Ground-state conditions on ⟨X⟩ for the transverse-field Ising ferromagnet on the bond-decorated dice lattice, J = (−1, −1), h = 3

Spins 1/2 with Pauli matrices X, Y, Z sit on the infinite dice lattice with an extra site on every bond. Its 2D cell has nine sites (A, B1, B2, C1 to C6), and C1(1,0) is C1 shifted by (1,0) cells. Each cell's twelve bonds form two symmetry classes:
class 1, J₁ = −1: B1–C1, B1–C2, B1–C3, B2–C4, B2–C5, B2–C6 (making three-arm stars)
class 2, J₂ = −1: A–C1(1,0), A–C2, A–C3(0,1), A–C4, A–C5(1,−1), A–C6(1,0) (making six-arm stars)
H = Σ J ZᵢZⱼ − h Σ Xᵢ counts each bond once, with h = 3. Bound x(C), the mean of ⟨X⟩ over the C sites, from both sides, for every periodic state that has the least energy per site, e.

Bounds and ranges are rounded outwards (lower ends down, upper ends up). Widths and percentages come from the printed numbers.

Let z₁, z₂ be the means of ⟨ZZ⟩ over each class and x(A), x(B), x(C) those of ⟨X⟩ over each letter's sites. Then e = −(2/3)z₁ − (2/3)z₂ − (1/3)x(A) − (2/3)x(B) − 2x(C). A ground state is stationary, ⟨[H, O]⟩ = 0 for any local O. It is also stable, ⟨P†[H, P]⟩ ≥ 0, as no local operator P can lower its energy (Bratteli–Kishimoto–Robinson). Both conditions are linear in the state, so they survive averaging over symmetries.

Call C1 site 0 and its neighbours B1, A(−1,0) sites 1 to 2. Then
  [H, Z₀]/2i = 3Y₀
  [H, Y₀]/2i = −3Z₀ + X₀Z₁ + X₀Z₂
For P = aZ₀ + ibY₀, stability reads a²(3x(C)) + 2ab(3) + b²(3x(C) + z₁ + z₂) ≥ 0 for all real a and b. So x(C) > 0 and, since |⟨ZZ⟩| ≤ 1, the determinant gives 3x(C)² + 2x(C) ≥ 3. That alone proves x(C) ≥ 0.720.
Stationarity of Y₀Z₁, with equivalent strings merged, is
  x(C) + 3⟨Y₀Y₁⟩ − 3z₁ + ⟨X₀Z₁Z₂⟩ = 0.

Any state bounds e from above. These repeat a unit along the given cell vectors, perhaps with commuting or disjoint gates on top, so that interval arithmetic can evaluate them on the infinite lattice.
optimized unit | repeated by | e ≤
nine unentangled spins | (1,0) (0,1) | −3 + 10⁻⁶
nine spins with 12 commuting gates exp(−iθSᶻSᶻ), one a bond, in local axes | (1,0) (0,1) | −3.1090
one 16-site and one 11-site cluster | (1,1) (1,−2) | −3.0813
one 16-site and one 11-site cluster joined by four 4-site and two 3-site gates | (1,1) (1,−2) | −3.1119

The matrix ⟨P†Q⟩ over any list of operators is positive semidefinite in every state. A ground state averaged over symmetries keeps its energy, so entries can be equated under translations and 12 point operations, and many vanish or coincide by spin symmetries and time reversal. Optimizing over the remaining entries, or moments, is a semidefinite program, whose dual certificate is verified in interval arithmetic. Lists are centred on A, B1 and C1, with 1 included, and reach is the sum of an operator's sites' distances from the centre, in bonds. This positivity uses X, Y, Z to reach 3 (75+66+51); H's own bond strings to reach 3 (12+6+9); other Pauli strings on bonds to reach 1 (48+24+16); products of spins two steps apart to reach 2 (189+54+72). Stability uses X, Y, Z to reach 3 (75+66+51); bond strings to reach 1 (54+27+18). The equations come from those short products O of two listed operators whose commutator needs no new moment. Each row minimizes and maximizes x(C), and also e where no trial energy is assumed.
row | constraints | moments | equations | x(C) | width, of the possible 2 | e | seconds for x(C)
1 | positivity, and e at most the unentangled state's | 1030 | 0 | 0.829 to 1.000 | 8.6% | ≥ −3.1146 | 2
2 | positivity, and e at most the best trial state's | 1030 | 0 | 0.955 to 0.978 | 1.2% | ≥ −3.1146 | 4
3 | positivity and stationarity, with no trial state | 1030 | 42 | −0.978 to 0.978 | 98% | −3.1146 to 3.1146 | 3
4 | row 3, and stability for P on one site | 1030 | 42 | 0.914 to 0.971 | 2.9% | −3.1146 to −3.0074 | 3
5 | row 3, and stability for sums of one-site operators | 1122 | 84 | 0.959 to 0.970 | 0.55% | −3.1144 to −3.0962 | 4
6 | row 5, with bond strings in those sums | 1484 | 216 | 0.967 to 0.970 | 0.15% | −3.1144 to −3.1134 | 8
7 | row 6 without stationarity | 1484 | 0 | 0.965 to 0.971 | 0.30% | −3.1146 to −3.1130 | 8
8 | row 6, and e at most the best trial state's | 1484 | 216 | 0.967 to 0.970 | 0.15% | ≥ −3.1144 | 10
9 | row 8 with longer lists | 3375 | 451 | 0.968 to 0.970 | 0.10% | ≥ −3.1143 | 96

Row 9 takes H's own bond strings to reach 5 (24+21+16); other Pauli strings on bonds to reach 3 (96+48+72); three-spin products to reach 2 (405+81+27) for positivity and X, Y, Z to reach 4 (93+102+105) for stability. The trial energy alone (row 2) leaves a window of 0.023, stability and stationarity alone (row 6) leave 0.003, and together (row 8) they leave 0.003. With no wavefunction at all, the conditions prove e ≤ −3.1134, which beats every trial state here.

The rows' certificates aren't printed. Row 9 gives the best lower bound on e, and row 6 the best upper one. So −3.1143 ≤ e ≤ −3.1134. Quantum Monte Carlo on 900 sites at temperature 1/10 gives an uncertified −3.1145 ± 0.0008, which is 0.0002 below the lower bound, but within its error of it.
The result is 0.968 ≤ x(C) ≤ 0.970, from row 9. The unentangled state has 1.000, which is ruled out, and the best trial state has 0.971, which is ruled out. Row 8 also bounds other symmetry-averaged means:
mean | proved range
z₁ | 0.171 to 0.176
z₂ | 0.178 to 0.184
x(A) | 0.908 to 0.914
ZZ on A–B1 (2 steps apart) | 0.043 to 0.058
ZZ on A–C1 (3 steps apart) | 0.006 to 0.030
ZZ on A–A(1,0) (4 steps apart) | −0.020 to 0.053

At other fields, row 6 needs no trial state to give:
h | x(C) | e | width of e's range, relative to its lower end
1 | 0.473 to 0.792 | −1.5460 to −1.2814 | 17%
2 | 0.847 to 0.926 | −2.1900 to −2.1661 | 1.1%
4 | 0.983 to 0.984 | −4.0846 to −4.0844 | 0.0049%
5 | 0.989 to 0.990 | −5.0673 to −5.0672 | 0.0020%
7 | 0.994 to 0.995 | −7.0479 to −7.0478 | 0.0014%